A band-filling lower bound for the infinite-U Hubbard model on the kagome lattice at n = 2/3

Spin-½ electrons move on an infinite two-dimensional lattice with sites A, B and C in each cell, and the operators c are projected so that no site is doubly occupied. Each cell's bonds, with the far end's cell offset in brackets, are A–B, A–C, B–C, B–A(1,0), C–A(0,1), B–C(1,−1). Each site has four bonds.

  H = −Σ_bonds t T_ij,

with T_ij = Σ_σ (c†_iσ c_jσ + h.c.) and n_i = n_i↑ + n_i↓. Here t = 1. There are n = 2/3 electrons per site, or 2 per cell, and e is the ground-state energy per site. How well does Pauli's principle for the projected operators bound e?

Bounds are rounded outwards (lower ones down, upper ones up), and a tiny safety margin can shift even round values. Gaps and percentages come from the printed numbers.

All sites are equivalent, so a ground state averaged over lattice symmetries and spin rotations has ⟨n_iσ⟩ = 1/3. The projected operators obey {c_iσ, c†_jσ} = δ_ij (1 − n_i,−σ), so a level ε of the hopping matrix holds at most 2/3 of an electron of each spin. For any μ,
  e ≥ (2/3)μ + 2 avg f(ε), with f = min(0, τ) and τ = (2/3)(ε − μ),
where avg is the mean over the levels.

At wave vector k the levels solve ε³ − (6 + 2 cos k₁ + 2 cos k₂ + 2 cos(k₁ − k₂))ε + 4 + 4 cos k₁ + 4 cos k₂ + 4 cos(k₁ − k₂) = 0. Let w sum the products of t over the walks of j steps from A to each site. By j:
    1: 1 on B(−1,0), C(0,−1), B, C. Σw² = 4.
    2: 4 on A; 1 on A(−1,0), B(−1,0), C(−1,0), B(−1,1), A(0,−1), B(0,−1), C(0,−1), B, C, A(0,1), C(1,−1), A(1,0). Σw² = 28.
    3: 7 on 4 sites; 4 on A; 2 on 10 sites; 1 on 12 sites. Σw² = 264.
    4: 28 on A; 15 on 4 sites; 12 on 4 sites; 11 on 4 sites; 6 on A(−1,1), A(1,−1); 4 on 8 sites; 3 on 4 sites; 2 on A(−1,−1), A(1,1); 1 on 16 sites. Σw² = 3004.
    5: 66 on 4 sites; 60 on A; 36 on 4 sites; 34 on 4 sites; 32 on A(−1,1), A(1,−1); 20 on 8 sites; 17 on 4 sites; 8 on A(−1,−1), A(1,1); 6 on 4 sites; 5 on 8 sites; 4 on 4 sites; 2 on 10 sites; 1 on 12 sites. Σw² = 37824.
    6: 264 on A; 196 on 4 sites; 152 on 4 sites; 139 on 4 sites; 112 on A(−1,1), A(1,−1); 79 on 8 sites; 63 on 4 sites; 44 on A(−1,−1), A(1,1); 32 on 4 sites; 29 on 8 sites; 24 on 4 sites; 12 on A(−2,2), A(2,−2); 11 on 8 sites; 7 on 8 sites; 5 on 4 sites; 3 on 4 sites; 2 on 8 sites; 1 on 16 sites. Σw² = 502784.
The moment M_j = avg ε^j is (−1)^j w at the start, and M_2j = Σw². These and longer walks give M_1 = 0, M_2 = 4, M_3 = −4, M_4 = 28, M_5 = −60, M_6 = 264, M_7 = −784 and M_8 = 3004.

A site's |t| add up to 4, so x = ε/4 lies in [−1, 1], and any polynomial p(x) ≤ f there gives a bound. It suffices that p ≤ 0 and p ≤ τ, which exact root isolation confirms. The mean of x^j is M_j/4^j.
  μ = 0: τ = (2/3)ε, p = −1.334x² + 1.333x − 0.334, and 0 + 2(−0.334 − 1.334 × 0.25) gives e ≥ −1.3350.
  μ = 0.9: τ = (2/3)ε − 0.6, p = −0.743x⁴ − 1.607x³ − 1.18x² + 2.33x − 0.633, and 0.6 + 2(−0.633 − 1.18 × 0.25 − 1.607 × (−0.0625) − 0.743 × 0.109375) gives e ≥ −1.2177.
  μ = 0.9: τ = (2/3)ε − 0.6, p = 0.985x⁶ + 1.494x⁵ − 0.689x⁴ − 2.265x³ − 1.312x² + 2.404x − 0.618, and 0.6 + 2(−0.618 − 1.312 × 0.25 − 2.265 × (−0.0625) − 0.689 × 0.109375 + 1.494 × (−15/256) + 0.985 × 33/512) gives e ≥ −1.2077.
For the last, with each entry rounded from its exact value:
ε | τ | f | p
−4 | −3.267 | −3.267 | −3.267
−3 | −2.600 | −2.600 | −2.601
−2 | −1.933 | −1.933 | −1.939
−1 | −1.267 | −1.267 | −1.270
0 | −0.600 | −0.600 | −0.618
1 | 0.067 | 0 | −0.135
2 | 0.733 | 0 | −0.008
3 | 1.400 | 0 | −0.197
4 | 2.067 | 0 | −0.001

Upper bounds come from trial states. Uncorrelated sites, filled at random, have energy 0. A Fermi sea with one fixed spin direction on each site (a net spin of 0.33 per site) gives e ≤ −0.6666. Separate strips holding 8/9 of the bonds, in matrix-product states of bond dimension 120, give e ≤ −0.8080. A gap is the distance from a lower bound to −0.8080, relative to the energy 0.8080 gained over the uncorrelated sites.

Higher degrees use longer walks:
highest degree allowed | μ | lower bound | gap | seconds
2 | 0 | −1.3350 | 65% | 0.2
4 | 0.9 | −1.2177 | 51% | 0.1
6 | 0.9 | −1.2077 | 49% | 0.1
8 | 0.47 | −1.1724 | 45% | 0.2
12 | 0.55 | −1.1637 | 44% | 0.3
16 | 0.48 | −1.1592 | 43% | 0.3
24 | 0.48 | −1.1567 | 43% | 0.9

Without the projection, the degree-24 bound on the free band is −1.7178, a gap of 113%. The table's last row closes 62% of that.

Anderson's bound instead spreads one cell of H − μN over equivalent terms of an operator h on the sites A01 B01 C01 A02 C10 A11, numbered from 1, and takes its lowest level over all particle numbers. Sites are named by position, so B10 is site B of cell (1,0). The best weights, at μ = 1.34, round to
  h = −1.45 T_12 − 0.1 T_13 − 1.45 T_23 − 2.9(T_25 + T_26)/2 − 0.1 T_56 − 0.37 n_1 − 2.53 n_2 − 0.37 n_3 − 0.75(n_5 + n_6)/2.
With 0, 1, 2, … electrons the lowest levels are about 0.00, −4.58, −5.65, −5.729, −5.731, −5.731, −4.02. The proved minimum gives e ≥ [−5.7307 + 1.34 × 2]/3 = −1.0169. A separate certificate, not shown, has less rounded coefficients, and its own minimum over all particle numbers gives −1.0166.
Below, n varies, and new upper bounds are from mean-field states.
n | no projection | degree 24 | cluster | upper bound
1/8 | −0.4610 | −0.4584 | −0.5001 | −0.4214
1/4 | −0.8466 | −0.8265 | −0.8916 | −0.7150
1/2 | −1.4377 | −1.2883 | −1.1651 | −0.8643
2/3 | −1.7178 | −1.1567 | −1.0166 | −0.8080
3/4 | −1.7614 | −0.9729 | −0.8665 | −0.4999
7/8 | −1.7696 | −0.5038 | −0.5001 | −0.2499
The cluster beats the degree-24 bound at n = 1/2, 2/3, 3/4 and 7/8.

Result: −1.0166 ≤ e ≤ −0.8080, a gap of 26%. The lower bound comes from the separate certificate for the cluster. The best mean-field energy found, −0.6666, is too high by 0.1414 to 0.3500.